Lehmann's and Ritz's bounds from two functions for a hindered plane rotor

(a) A plane rotor has H = −d²/dθ² + V with V = −(1/10) cos θ − (1/5) cos 2θ, on 2π-periodic functions and in units of its rotational constant. E₀ < E₁ < … are its levels among states even in θ. Enclose E₀ and E₁ with 2 × 2 matrices.
(b) As in (a), with V = −(1/5) cos θ − (1/5) cos 2θ.
(c) As in (a), with V = −(1/2) cos θ − (1/5) cos 2θ.

Bounds, including those on roots, are rounded outwards (lower ones down, upper ones up). Percentage gaps come from the rounded numbers as printed.

(a) With c = cos θ ∈ [−1, 1], V = −2c²/5 − c/10 + 1/5.

Without V, level n is n². Since
  V + 3/10 = −2c²/5 − c/10 + 1/2 = (1 − c)(2c/5 + 1/2) ≥ 0
min–max gives E₂ ≥ 4 − 3/10 = 37/10.

Put K = H − 37/10, and take χ₁ = 1 and χ₂ = c. Then Kχ₁ = −2c²/5 − c/10 − 7/2 and Kχ₂ = −2c³/5 − c²/10 − 5c/2. Averaging over the normalized measure, ⟨cⁿ⁺²⟩/⟨cⁿ⟩ = (n + 1)/(n + 2) and odd moments vanish, so ⟨c²⟩ = 1/2, ⟨c⁴⟩ = 3/8 and ⟨c⁶⟩ = 5/16. Then
  A₁₁ = (χ₁, Kχ₁) = ⟨−2c²/5 − c/10 − 7/2⟩ = −1/5 − 7/2 = −37/10
  A₁₂ = (χ₁, Kχ₂) = ⟨−2c³/5 − c²/10 − 5c/2⟩ = −1/20
  A₂₂ = (χ₂, Kχ₂) = ⟨−2c⁴/5 − c³/10 − 5c²/2⟩ = −3/20 − 5/4 = −7/5
  B₁₁ = (Kχ₁, Kχ₁) = ⟨4c⁴/25 + 2c³/25 + 281c²/100 + 7c/10 + 49/4⟩ = 3/50 + 281/200 + 49/4 = 2743/200
  B₁₂ = (Kχ₁, Kχ₂) = ⟨4c⁵/25 + 2c⁴/25 + 241c³/100 + 3c²/5 + 35c/4⟩ = 3/100 + 3/10 = 33/100
  B₂₂ = (Kχ₂, Kχ₂) = ⟨4c⁶/25 + 2c⁵/25 + 201c⁴/100 + c³/2 + 25c²/4⟩ = 1/20 + 603/800 + 25/8 = 3143/800
and the overlaps are S = [[1, 0], [0, 1/2]]. A is negative definite, with determinant 2071/400.

Write E = 37/10 − s. Ritz's det(A + sS) = 0 is 200s² − 1300s + 2071 = 0, with roots of at least 3.7055 and 2.7944. Lehmann's det(B + sA) = 0 is 33136s² − 215708s + 344153 = 0, with roots of at most 3.7113 and 2.7986. The latter is Ritz's method for 1/K on the vectors Kχ, and gives lower bounds on E₀ and E₁, since K has no third negative level.

So −0.0113 ≤ E₀ ≤ −0.0055 and 0.9014 ≤ E₁ ≤ 0.9056, gaps of 0.63% and 0.46% of the numerical spacing. The uncertified numerical values are −0.01077 and 0.90380.

(b) With c = cos θ ∈ [−1, 1], V = −2c²/5 − c/5 + 1/5.

Without V, level n is n². Since
  V + 2/5 = −2c²/5 − c/5 + 3/5 = (1 − c)(2c/5 + 3/5) ≥ 0
min–max gives E₂ ≥ 4 − 2/5 = 18/5.

Put K = H − 18/5, and take χ₁ = 1 and χ₂ = c. Then Kχ₁ = −2c²/5 − c/5 − 17/5 and Kχ₂ = −2c³/5 − c²/5 − 12c/5. Averaging over the normalized measure, ⟨cⁿ⁺²⟩/⟨cⁿ⟩ = (n + 1)/(n + 2) and odd moments vanish, so ⟨c²⟩ = 1/2, ⟨c⁴⟩ = 3/8 and ⟨c⁶⟩ = 5/16. Then
  A₁₁ = (χ₁, Kχ₁) = ⟨−2c²/5 − c/5 − 17/5⟩ = −1/5 − 17/5 = −18/5
  A₁₂ = (χ₁, Kχ₂) = ⟨−2c³/5 − c²/5 − 12c/5⟩ = −1/10
  A₂₂ = (χ₂, Kχ₂) = ⟨−2c⁴/5 − c³/5 − 12c²/5⟩ = −3/20 − 6/5 = −27/20
  B₁₁ = (Kχ₁, Kχ₁) = ⟨4c⁴/25 + 4c³/25 + 69c²/25 + 34c/25 + 289/25⟩ = 3/50 + 69/50 + 289/25 = 13
  B₁₂ = (Kχ₁, Kχ₂) = ⟨4c⁵/25 + 4c⁴/25 + 59c³/25 + 29c²/25 + 204c/25⟩ = 3/50 + 29/50 = 16/25
  B₂₂ = (Kχ₂, Kχ₂) = ⟨4c⁶/25 + 4c⁵/25 + 49c⁴/25 + 24c³/25 + 144c²/25⟩ = 1/20 + 147/200 + 72/25 = 733/200
and the overlaps are S = [[1, 0], [0, 1/2]]. A is negative definite, with determinant 97/20.

Write E = 18/5 − s. Ritz's det(A + sS) = 0 is 10s² − 63s + 97 = 0, with roots of at least 3.6216 and 2.6783. Lehmann's det(B + sA) = 0 is 24250s² − 153080s + 236177 = 0, with roots of at most 3.6285 and 2.6842.

So −0.0285 ≤ E₀ ≤ −0.0216 and 0.9158 ≤ E₁ ≤ 0.9217, gaps of 0.73% and 0.62% of the numerical spacing. The uncertified numerical values are −0.02771 and 0.91850.

(c) With c = cos θ ∈ [−1, 1], V = −2c²/5 − c/2 + 1/5.

Without V, level n is n². Since
  V + 7/10 = −2c²/5 − c/2 + 9/10 = (1 − c)(2c/5 + 9/10) ≥ 0
min–max gives E₂ ≥ 4 − 7/10 = 33/10.

Put K = H − 33/10, and take χ₁ = 1 and χ₂ = c. Then Kχ₁ = −2c²/5 − c/2 − 31/10 and Kχ₂ = −2c³/5 − c²/2 − 21c/10. Averaging over the normalized measure, ⟨cⁿ⁺²⟩/⟨cⁿ⟩ = (n + 1)/(n + 2) and odd moments vanish, so ⟨c²⟩ = 1/2, ⟨c⁴⟩ = 3/8 and ⟨c⁶⟩ = 5/16. Then
  A₁₁ = (χ₁, Kχ₁) = ⟨−2c²/5 − c/2 − 31/10⟩ = −1/5 − 31/10 = −33/10
  A₁₂ = (χ₁, Kχ₂) = ⟨−2c³/5 − c²/2 − 21c/10⟩ = −1/4
  A₂₂ = (χ₂, Kχ₂) = ⟨−2c⁴/5 − c³/2 − 21c²/10⟩ = −3/20 − 21/20 = −6/5
  B₁₁ = (Kχ₁, Kχ₁) = ⟨4c⁴/25 + 2c³/5 + 273c²/100 + 31c/10 + 961/100⟩ = 3/50 + 273/200 + 961/100 = 2207/200
  B₁₂ = (Kχ₁, Kχ₂) = ⟨4c⁵/25 + 2c⁴/5 + 233c³/100 + 13c²/5 + 651c/100⟩ = 3/20 + 13/10 = 29/20
  B₂₂ = (Kχ₂, Kχ₂) = ⟨4c⁶/25 + 2c⁵/5 + 193c⁴/100 + 21c³/10 + 441c²/100⟩ = 1/20 + 579/800 + 441/200 = 2383/800
and the overlaps are S = [[1, 0], [0, 1/2]]. A is negative definite, with determinant 1559/400.

Write E = 33/10 − s. Ritz's det(A + sS) = 0 is 200s² − 1140s + 1559 = 0, with roots of at least 3.4222 and 2.2777. Lehmann's det(B + sA) = 0 is 623600s² − 3575500s + 4922881 = 0, with roots of at most 3.4364 and 2.2973.

So −0.1364 ≤ E₀ ≤ −0.1222 and 1.0027 ≤ E₁ ≤ 1.0223, gaps of 1.2% and 1.7% of the numerical spacing. The uncertified numerical values are −0.13382 and 1.00885.